Bounds on the spin states of a linear bridge between formally t₂g² and t₂g⁴ ions

The cluster has eight orbitals and 10 electrons, with model parameters in eV:
- ion A: orbitals xz, yz and xy at ε = 0.8, with xz raised by 0.5; U = 4, J = 0.8
- ligand L: orbitals x and y at ε = −6; U = 4, J = 1.2
- ion B: orbitals xz, yz and xy at ε = −6.9, with xz and yz raised by 0.5; U = 4, J = 0.8
Each atom has Σ εᵢnᵢ + U Σ nᵢ↑nᵢ↓, plus Kanamori's (U − 5J/2)nᵢnⱼ − 2J Sᵢ·Sⱼ + J(c†ᵢ↑c†ᵢ↓cⱼ↓cⱼ↑ + h.c.) for each pair of its orbitals. The hopping −t Σσ (c†ᵢσ cⱼσ + h.c.) has t = 0.9 for A(xz)–L(x), A(yz)–L(y), B(xz)–L(x) and B(yz)–L(y).

E(S) is this finite model's lowest energy with total spin S, measured from −21.8 eV, the rounded minimum without hopping. Which spin is lowest, and how much of the Hilbert space does a proof need?

Bounds are rounded outwards (lower ones down, upper ones up, after a tiny safety margin that can shift even round values). Unless stated otherwise, differences and percentages come from the printed numbers.

Write n(s) for an atom with n electrons and spin s. The atomic multiplets used below are
- A: 1(1/2) at 0.8; 2(1) at 3.2 and 3.7; 2(0) at 4.8; 3(3/2) at 7.7; 3(1/2) at 9.957 and 10.1
- L: 2(1) at −11.6; 3(1/2) at −12; 4(0) at −12
- B: 4(1) at −13; 4(0) at −11.4; 5(1/2) at −9

Sort the states of spin S into classes by the multiplet on each atom. If a state's parts have lengths xₖ, then ⟨H⟩ ≥ Σ fₖxₖ² − 2Σ τₖₗxₖxₗ, where fₖ is class k's atomic energy and τₖₗ, for l < k, is the norm of the hopping between two classes. So this comparison matrix's lowest eigenvalue bounds E(S) from below. H also conserves the parity of the electron count in each of {A(xz), L(x), B(xz)}, {A(yz), L(y), B(yz)}, A(xy) and B(xy), so each parity sector can have its own matrix, and E(S) is at least the least of their bounds. Numerically a lowest state lies in (odd, even, odd, even) for S = 0, 1 and 2. There the matrix has 100 classes for S = 0, 118 classes for S = 1 and 40 classes for S = 2, of which the table lists the main ones.

class | A L B | f | τ to earlier rows, S = 0 | τ to earlier rows, S = 1 | τ to earlier rows, S = 2 | x² at the bound, S = 0 | true weight
1 | 2(1) 4(0) 4(1) | 0 | – | – | – | 0.773 | 0.826
2 | 1(1/2) 4(0) 5(1/2) | 1.6 | – | – | no such state | 0.042 | 0.019
3 | 2(0) 4(0) 4(1) | 1.6 | no such state | – | no such state | – | –
4 | 2(1) 4(0) 4(0) | 1.6 | no such state | – | no such state | – | –
5 | 2(1) 4(0) 4(0) | 2.1 | no such state | – | no such state | – | –
6 | 2(1) 3(1/2) 5(1/2) | 4 | 1.27 to 1, 1.10 to 2 | 1.27 to 1, 1.10 to 2, 1.27 to 4 | 1.27 to 1 | 0.103 | 0.086
7 | 2(1) 3(1/2) 5(1/2) | 4.5 | 1.10 to 2 | 1.10 to 2, 1.27 to 5 | – | 0.005 | 0.002
8 | 3(3/2) 3(1/2) 4(1) | 4.5 | 1.04 to 1 | 1.04 to 1 | 1.04 to 1 | 0.035 | 0.037
9 | 2(0) 3(1/2) 5(1/2) | 5.6 | 0.636 to 2 | 0.636 to 2, 1.27 to 3 | no such state | 0.002 | 0.0003
10 | 3(3/2) 3(1/2) 4(0) | 6.1 | no such state | 1.04 to 4, 1.04 to 5 | – | – | –
11 | 3(1/2) 3(1/2) 4(1) | 6.757 | 0.787 to 1 | 0.787 to 1, 0.787 to 3 | 0.787 to 1 | 0.011 | 0.011
12 | 3(1/2) 3(1/2) 4(1) | 6.9 | 0.735 to 1 | 0.735 to 1, 1.27 to 3 | 0.735 to 1 | 0.010 | 0.009
13 | 3(3/2) 2(1) 5(1/2) | 8.9 | 1.04 to 6, 1.04 to 7, 0.900 to 8 | 1.04 to 6, 1.04 to 7, 0.900 to 8, 1.10 to 10 | 0.822 to 6, 0.822 to 7, 0.900 to 8, 1.10 to 10 | 0.004 | 0.002
14 | 3(1/2) 2(1) 5(1/2) | 11.3 | 0.367 to 6, 0.367 to 7, 1.10 to 9, 0.450 to 12 | 0.735 to 6, 0.735 to 7, 1.10 to 9, 0.900 to 12 | 0.735 to 6, 0.735 to 7, 0.900 to 12 | 0.0007 | 0.0002
the rest | … | … | … | … | … | 0.014 | 0.007

With their entries unrounded, the whole matrices' lowest eigenvalues are at least −0.887, −1.186 and −0.826. Next, keep all states below a cut in f. Alone they give an upper bound. Keeping their coupling to the rest, whose own block is replaced by floors from its comparison matrix, gives a lower bound. For S = 0 the cuts keep 5, 19, 76, 278 and 486 of 1176 states. The last row is a verified diagonalization, and the others took 25 s in all.

method | E(0) | E(1) | E(2)
classes by charge alone | ≥ −1.324 | ≥ −1.321 | ≥ −0.980
classes by multiplet | ≥ −1.172 | ≥ −1.711 | ≥ −1.063
classes by multiplet and parity | ≥ −0.887 | ≥ −1.186 | ≥ −0.826
cut at 1 eV | [−0.887, 0.001] | [−1.186, 0.001] | [−0.826, 0.001]
cut at 3 eV | [−0.887, 0.001] | [−1.186, 0.001] | [−0.826, 0.001]
cut at 6 eV | [−0.887, −0.593] | [−0.910, −0.586] | [−0.826, −0.571]
cut at 10 eV | [−0.842, −0.767] | [−0.828, −0.758] | [−0.792, −0.736]
cut at 16 eV | [−0.821, −0.805] | [−0.809, −0.795] | [−0.782, −0.772]
all states | [−0.8175, −0.8174] | [−0.8064, −0.8063] | [−0.7805, −0.7804]

For S = 0 the multiplet bound in the sector shown misses the last row's upper end by 0.0696 eV, or 8.5% of |E(0)|, which measures the gain from hopping. Making the true state's couplings between classes all negative accounts for 10% of the unrounded slack; that part is interference around loops of classes. Finer classes needn't help: for S = 1 and 2, splitting the charge classes by multiplet lowers the bound. The ground state is a singlet, as the same diagonalization puts the spins not shown at or above 1.87 eV, and the triplet is 11.0 to 11.2 meV higher. Given its upper bound, the rows down to the cut at 16 eV already exclude the other spins shown. Comparing the bounds by multiplet and parity with each other would wrongly favour S = 1. Successive intervals from S = 0 are in the ratio 1 : 2.33, where a Heisenberg coupling gives 1 : 2 and pure double exchange gives equal ones.

With every hopping scaled, the bound by multiplet and parity and a Lanczos vector give these brackets.

factor | E(0) | E(1) | E(2) | width/|E(0)|
0.25 | [−0.05247, −0.05221] | [−0.0534, −0.0521] | [−0.05225, −0.05205] | 0.50%
0.5 | [−0.2119, −0.2077] | [−0.228, −0.206] | [−0.2083, −0.2052] | 2.0%
1.5 | [−2.160, −1.797] | [−3.260, −1.766] | [−1.844, −1.642] | 20%
2 | [−4.114, −3.086] | [−5.993, −3.063] | [−3.635, −2.715] | 33%